Temple's inequality for Rydberg atoms with blockade on a star with three arms

The bonds ⟨ij⟩ are 1–2, 1–3, 1–4. Each atom is 0 or 1 (excited, at energy δ), and bonded atoms are never both excited. Each allowed flip has amplitude −g. Enclose the lowest eigenvalue E₀ for
  (a) g = 2; δ = 1
  (b) g = 1; δ = −4
  (c) g = 1; δ = 0

Bounds on energies and overlaps are rounded outwards (lower ones down, upper ones up). Percentages come from the rounded numbers as printed.

(a) No off-diagonal element is positive, so by Perron–Frobenius some ground state is nonnegative and has every symmetry. Up to the site permutations (2 3 4) and (2 3), the amplitudes (with their weights) are ψ₁ on 0000 (1), ψ₂ on 1000 (1), ψ₃ on 0100 (3), ψ₄ on 0110 (3), ψ₅ on 0111 (1). The weight w counts the configurations that share an amplitude. H is symmetric for the squared norm Σ wψ², and ⟨H⟩ = Σ wψ(Hψ)/Σ wψ². On the amplitudes, H acts as
  (Hψ)₁ = −2ψ₂ − 6ψ₃
  (Hψ)₂ = −2ψ₁ + ψ₂
  (Hψ)₃ = −2ψ₁ + ψ₃ − 4ψ₄
  (Hψ)₄ = −4ψ₃ + 2ψ₄ − 2ψ₅
  (Hψ)₅ = −6ψ₄ + 3ψ₅

Delete row and column 3. What is left maps (5, 4, 2, 3) to (−8, −6, −2, −3), so none of its levels is below the smallest entry-by-entry ratio of the second vector to the first (Barta). By interlacing, the second level of these equations is at least β = −8/5. Then ⟨(H − E₀)(H − β)⟩ ≥ 0 gives E₀ ≥ ⟨H⟩ − σ²/(β − ⟨H⟩), for a state of variance σ² with ⟨H⟩ < β (Temple), while E₀ ≤ ⟨H⟩.

ψ = (4, 1, 3, 2, 2) has Hψ = (−20, −7, −13, −12, −6), and
  ⟨ψ|ψ⟩ = 16 + 1 + 27 + 12 + 4 = 60
  ⟨ψ|Hψ⟩ = −80 − 7 − 117 − 72 − 12 = −288
  ⟨Hψ|Hψ⟩ = 400 + 49 + 507 + 432 + 36 = 1424
So ⟨H⟩ = −288/60 = −24/5 = −4.8 and σ² = 1424/60 − (288/60)² ≈ 0.6933. In terms of the three sums, Temple's bound is (β⟨ψ|Hψ⟩ − ⟨Hψ|Hψ⟩)/(β⟨ψ|ψ⟩ − ⟨ψ|Hψ⟩), so E₀ ≥ [−(8/5)·(−288) − 1424]/[−(8/5)·60 + 288] = −301/60 ≥ −5.0167.

ψ = (16, 5, 11, 8, 6) has Hψ = (−76, −27, −53, −40, −30), and
  ⟨ψ|ψ⟩ = 256 + 25 + 363 + 192 + 36 = 872
  ⟨ψ|Hψ⟩ = −1216 − 135 − 1749 − 960 − 180 = −4240
  ⟨Hψ|Hψ⟩ = 5776 + 729 + 8427 + 4800 + 900 = 20632
So ⟨H⟩ = −4240/872 = −530/109 ≤ −4.8623 and σ² = 20632/872 − (4240/872)² ≈ 0.0178. Then E₀ ≥ [−(8/5)·(−4240) − 20632]/[−(8/5)·872 + 4240] = −8655/1778 ≥ −4.8679. This state's squared overlap with the ground state is at least (β − ⟨H⟩)/(β − E₀) (Eckart), and so by the lower bound at least 0.998.

Hence −4.8679 ≤ E₀ ≤ −4.8623, a gap of 0.12% of the trial energy's depth below the best unsymmetrized configuration (at 0). Numerically (uncertified) E₀ ≈ −4.86518, so the upper bound has 51% of the slack.

(b) Now
  (Hψ)₁ = −ψ₂ − 3ψ₃
  (Hψ)₂ = −ψ₁ − 4ψ₂
  (Hψ)₃ = −ψ₁ − 4ψ₃ − 2ψ₄
  (Hψ)₄ = −2ψ₃ − 8ψ₄ − ψ₅
  (Hψ)₅ = −3ψ₄ − 12ψ₅

Delete row and column 5. What is left maps (1, 1, 1, 2) to (−4, −5, −9, −18), so β = −9.

ψ = (0, 0, 0, 1, 4) has Hψ = (0, 0, −2, −12, −51), and
  ⟨ψ|ψ⟩ = 3 + 16 = 19
  ⟨ψ|Hψ⟩ = −36 − 204 = −240
  ⟨Hψ|Hψ⟩ = 12 + 432 + 2601 = 3045
So ⟨H⟩ = −240/19 ≤ −12.6315 and σ² = 3045/19 − (240/19)² ≈ 0.7064. Then E₀ ≥ [−9·(−240) − 3045]/[−9·19 + 240] = −295/23 ≥ −12.8261.

ψ = (0, 0, 1, 4, 16) has Hψ = (−3, 0, −12, −50, −204), and
  ⟨ψ|ψ⟩ = 3 + 48 + 256 = 307
  ⟨ψ|Hψ⟩ = −36 − 600 − 3264 = −3900
  ⟨Hψ|Hψ⟩ = 9 + 432 + 7500 + 41616 = 49557
So ⟨H⟩ = −3900/307 ≤ −12.7035 and σ² = 49557/307 − (3900/307)² ≈ 0.0424. Then E₀ ≥ [−9·(−3900) − 49557]/[−9·307 + 3900] = −4819/379 ≥ −12.7151. This state's squared overlap with the ground state is at least 0.996.

Hence −12.7151 ≤ E₀ ≤ −12.7035, a gap of 1.6% of the trial energy's depth below the best unsymmetrized configuration (at −12). Numerically E₀ ≈ −12.7082, so the lower bound has 59% of the slack.

(c) Now
  (Hψ)₁ = −ψ₂ − 3ψ₃
  (Hψ)₂ = −ψ₁
  (Hψ)₃ = −ψ₁ − 2ψ₄
  (Hψ)₄ = −2ψ₃ − ψ₅
  (Hψ)₅ = −3ψ₄

Delete row and column 3. What is left maps (1, 1, 3, 5) to (−1, −1, −5, −9), so β = −9/5.

ψ = (3, 1, 3, 3, 3) has Hψ = (−10, −3, −9, −9, −9), and
  ⟨ψ|ψ⟩ = 9 + 1 + 27 + 27 + 9 = 73
  ⟨ψ|Hψ⟩ = −30 − 3 − 81 − 81 − 27 = −222
  ⟨Hψ|Hψ⟩ = 100 + 9 + 243 + 243 + 81 = 676
So ⟨H⟩ = −222/73 ≤ −3.0410 and σ² = 676/73 − (222/73)² ≈ 0.0120. Then E₀ ≥ [−(9/5)·(−222) − 676]/[−(9/5)·73 + 222] = −1382/453 ≥ −3.0508.

ψ = (12, 4, 11, 11, 11) has Hψ = (−37, −12, −34, −33, −33), and
  ⟨ψ|ψ⟩ = 144 + 16 + 363 + 363 + 121 = 1007
  ⟨ψ|Hψ⟩ = −444 − 48 − 1122 − 1089 − 363 = −3066
  ⟨Hψ|Hψ⟩ = 1369 + 144 + 3468 + 3267 + 1089 = 9337
So ⟨H⟩ = −3066/1007 ≤ −3.0446 and σ² = 9337/1007 − (3066/1007)² ≈ 0.0020. Then E₀ ≥ [−(9/5)·(−3066) − 9337]/[−(9/5)·1007 + 3066] ≥ −3.0463. This state's squared overlap with the ground state is at least 0.998.

Hence −3.0463 ≤ E₀ ≤ −3.0446, a gap of 0.056% of the trial energy's depth below the best unsymmetrized configuration (at 0). Numerically E₀ ≈ −3.04547, so the upper bound has 51% of the slack.